Hydrogen in a lens-shaped cavity and an electric field

Hard paraboloids keep an electron to r + z < 4 and r − z < 8, with H = −½∇² − 1/r + 0.2z, in atomic units. Enclose E, the lowest level with L_z = 1, in the 3D continuum.

Bounds are rounded outwards (lower ones down, upper ones up), as are the least and greatest ratios before they are added. Gaps come from the printed numbers.

The cavity runs from z = −4 to 2, so the free atom gives E ≥ −0.125 − 0.8.

With ξ = r + z, η = r − z and ψ = (x + iy) f(ξ)g(η), r(H − ε)ψ/ψ = α(ξ) + β(η) − 1, where
  αf = −ξf″ − 2f′ + (0.05ξ² − ½εξ)f,
  βg = −ηg″ − 2g′ + (−0.05η² − ½εη)g.
For positive f and g that vanish at the wall, min α + min β ≥ 1 proves E ≥ ε, and max α + max β ≤ 1 proves E ≤ ε, since (H − ε)ψ/ψ then has one sign (Barta). Put ξ = 4t in f and η = 8t in g, with derivatives in t from now on. When a quotient's numerator and denominator are expanded in t^j(1 − t)^(n − j), it is a weighted mean of the ratios of their coefficients.

At ε = −0.1:
  αf = −0.25t f″ − 0.5f′ + (0.2t + 0.8t²)f, and a finite α needs f″(1) = −2f′(1),
  f = (1 − t)(20 − 25t + 14t² − 3t³) = 20 − 45t + 39t² − 17t³ + 3t⁴,
  α = (22.5 − 32t + 26t² − 17.2t³ + 10.6t⁴ − 2.4t⁵)/(20 − 25t + 14t² − 3t³),
  with ratios 22.5/20 ≈ 1.12500, 80.5/75 ≈ 1.07333, 123/114 ≈ 1.07895, 93.8/89 ≈ 1.05393, 38.7/36 ≈ 1.07500, 7.5/6 ≈ 1.25000.
  βg = −0.125t g″ − 0.25g′ + (0.4t − 3.2t²)g, and a finite β needs g″(1) = −2g′(1),
  g = (1 − t)(2 + 2t + 4t² − 3t³ + 4t⁴ − 9t⁵ + 4t⁶) = 2 + 2t² − 7t³ + 7t⁴ − 13t⁵ + 13t⁶ − 4t⁷,
  β = (−0.7t + 3.4t² − 13.3t³ + 26.25t⁴ − 16.8t⁵ − 16.4t⁶ + 30.4t⁷ − 12.8t⁸)/(2 + 2t + 4t² − 3t³ + 4t⁴ − 9t⁵ + 4t⁶),
  with ratios 0/2 ≈ 0.00000, −0.7/18 ≈ −0.03889, −1.5/74 ≈ −0.02027, −7.6/175 ≈ −0.04343, −13.75/259 ≈ −0.05309, −1.3/239 ≈ −0.00544, −6/129 ≈ −0.04651, 1.2/36 ≈ 0.03333, 0.05/4 ≈ 0.01250.
Since 1.0539 − 0.0531 > 1, E ≥ −0.1.

At ε = −0.05:
  αf = −0.25t f″ − 0.5f′ + (0.1t + 0.8t²)f,
  f = (1 − t)(29 − 34t + 17t² − 3t³) = 29 − 63t + 51t² − 20t³ + 3t⁴,
  α = (31.5 − 42.1t + 34.8t² − 25.5t³ + 13.3t⁴ − 2.4t⁵)/(29 − 34t + 17t² − 3t³),
  with ratios 31.5/29 ≈ 1.0862, 115.4/111 ≈ 1.0396, 181.4/171 ≈ 1.0608, 141.3/134 ≈ 1.0545, 55.8/54 ≈ 1.0333, 9.6/9 ≈ 1.0667.
  βg = −0.125t g″ − 0.25g′ + (0.2t − 3.2t²)g,
  g = (1 − t)(3 + 5t + 4t² + t³ − 2t⁴ − 9t⁵ + 5t⁶) = 3 + 2t − t² − 3t³ − 3t⁴ − 7t⁵ + 14t⁶ − 5t⁷,
  β = (−0.5 + 0.85t − 3.85t² − 2.95t³ + 25.9t⁴ − 38.6t⁵ + 4.6t⁶ + 29.8t⁷ − 16t⁸)/(3 + 5t + 4t² + t³ − 2t⁴ − 9t⁵ + 5t⁶),
  with ratios −0.5/3 ≈ −0.1667, −3.15/29 ≈ −0.1086, −11.9/123 ≈ −0.0967, −36.2/298 ≈ −0.1215, −51.85/448 ≈ −0.1157, −39.75/416 ≈ −0.0956, −39.2/225 ≈ −0.1742, −9.1/63 ≈ −0.1444, −0.75/7 ≈ −0.1071.
Since 1.087 − 0.095 < 1, E ≤ −0.05.

Polynomials fitted to flatten α and β do better, and are checked exactly. Numerical solutions guide the fits and each ε. The ranges are taken at ε ≈ E, and gaps are relative to the free level's binding 1/8. Degree 2 gave no enclosure.
degree | range of α | range of β | lower | upper | relative gap | seconds
3 | 0.17 | 1.3 | −0.55 | 0.07 | 5.0 | 0.09
4 | 0.011 | 0.22 | −0.12 | −0.01 | 0.88 | 0.09
6 | 8.2e-4 | 0.030 | −0.081 | −0.068 | 0.10 | 0.08
8 | 7.9e-6 | 0.0017 | −0.07469 | −0.07399 | 0.0056 | 0.1
11 | 3.2e-9 | 8.8e-6 | −0.0743454 | −0.0743418 | 2.9e-5 | 0.2
15 | 1.0e-13 | 1.9e-9 | −0.07434362234 | −0.07434362158 | 6.1e-9 | 0.2
α and β approach the separation constants 1.075 and −0.075 (uncertified).

Varying the limit on r + z:
limit on r + z | lower | upper
2.8 | 0.05857 | 0.05858
3.6 | −0.04340 | −0.04339
4 | −0.07435 | −0.07434
5.6 | −0.13343 | −0.13342